Planar squeezing of a spin 25: bounds from sums of squares

How closely can a spin have both S_x = 25 and S_y = 0? The mean of (S_x − 25)² + 0.5 S_y² is that of H + 625. On the 51 states of S = 25, with [S_x, S_y] = iS_z,
H = S_x² + 0.5 S_y² − 50 S_x.
Bound the lowest eigenvalue E.

Bounds are rounded outwards (lower ones down, upper ones up). Gaps and percentages come from the printed numbers, unless stated otherwise.

A coherent state along the unit vector n has ⟨S_x²⟩ = 612.5 n_x² + 12.5, so ⟨H⟩ = 612.5 n_x² + 306.25 n_y² − 1250 n_x + 18.75. At n = (1, 0, 0), E ≤ −618.75. At the unrounded minimum the curvatures of ⟨H⟩/S are 1.000 and 25.50, so harmonic fluctuations would lower its −618.750 by (√25.50 − √1.000)²/4, to −622.850 (uncertified). With m the projection on the unrounded best n, the states m = 24 and 23 lie 13.3 and 28.0 above m = 25, and |⟨25|H|23⟩| ≈ 8.75. Mixing m ≥ 23 gives E ≤ −621.259, m ≥ 21 gives E ≤ −621.860, m ≥ 17 gives E ≤ −622.000 and m ≥ 9 gives E ≤ −622.002.

Berezin–Lieb. H is an integral over coherent-state projectors, which resolve the identity, of a function found by S_x → 26 n_x and S_x² → 26·26.5 n_x² − 13. So E is at least that function's minimum on the sphere. The function is 689 n_x² + 344.5 n_y² − 1300 n_x − 19.5. Completing squares, E ≥ −19.5 − 650²/689 ≥ −632.71.

Real squares. No multiple of the Casimir S_x² + S_y² + S_z² = 650 is needed. Completing each square, E ≥ 0 − 25² ≥ −625.00. Equality would need the sharp values S_x = 25 and S_y = 0, against ΔS_y ΔS_z ≥ |⟨S_x⟩|/2 = 12.5.

Complex squares are positive too, and bring in the commutators:
A = 1.024 S_x − 24.945, A†A = 1.048576 S_x² − 51.08736 S_x + 622.253025,
B = 0.024 S_z − 0.11 iS_y, B†B = 0.0121 S_y² + 0.000576 S_z² − 0.00264 S_x.
With 0.024 times the Casimir,
H + 15.6 = 1.024 S_x² + 0.524 S_y² + 0.024 S_z² − 50 S_x = A†A/1.024 + B†B/0.024 + r S_y² − 24.945²/1.024,
where r = 0.524 − 0.11²/0.024 ≈ 0.020 > 0. So E ≥ −15.6 − 24.945²/1.024 ≥ −623.27.

Diagonalization gives E ≤ −622.00233, which is about 3.25 below the best coherent state's −618.750. Gaps are shares of that 3.25. The ground state's unrounded moments give ⟨A†A/1.024⟩ ≈ 0.85, ⟨B†B/0.024⟩ ≈ 0.33 and ⟨r S_y²⟩ ≈ 0.086. The harmonic estimate is too low by 26%. The best sums of squares of polynomials of degree d in the spin give these bounds, beside the (uncertified) moments of their dual solutions. Each row has its own certificate, which isn't printed, so d = 1 can beat the rounded squares above.
d | operators | E ≥ | gap | ⟨S_x²⟩ | ⟨S_y²⟩ | ⟨S_z²⟩ | ⟨S_x⟩ | time
1 | 4 | −623.21498 | 37% | 591.86 | 2.67 | 55.48 | 24.33 | 20 ms
2 | 9 | −622.00429 | 0.060% | 609.87 | 4.34 | 35.79 | 24.68 | 60 ms
3 | 16 | −622.00235 | 0.00062% | 609.93 | 4.35 | 35.72 | 24.68 | 0.2 s
exact | – | −622.00234 | – | 609.93 | 4.35 | 35.72 | 24.68 | –

For other spins, with the linear terms multiplied by S/25, the energy, that scale and each method's gap are below. The row S = 25 uses the figures above, and the others unrounded ones.
S | E ≤ | scale | Berezin–Lieb | real squares | d = 1 | d = 2
6 | −34.97 | 0.471 | 824% | 219% | 101% | 0.015%
25/2 | −154.45 | 1.33 | 478% | 136% | 58% | 0.040%
25 | −622.00 | 3.25 | 329% | 92% | 37% | 0.060%
50 | −2495.05 | 7.56 | 250% | 65% | 25% | 0.070%
100 | −9991.91 | 16.9 | 204% | 48% | 17% | 0.17%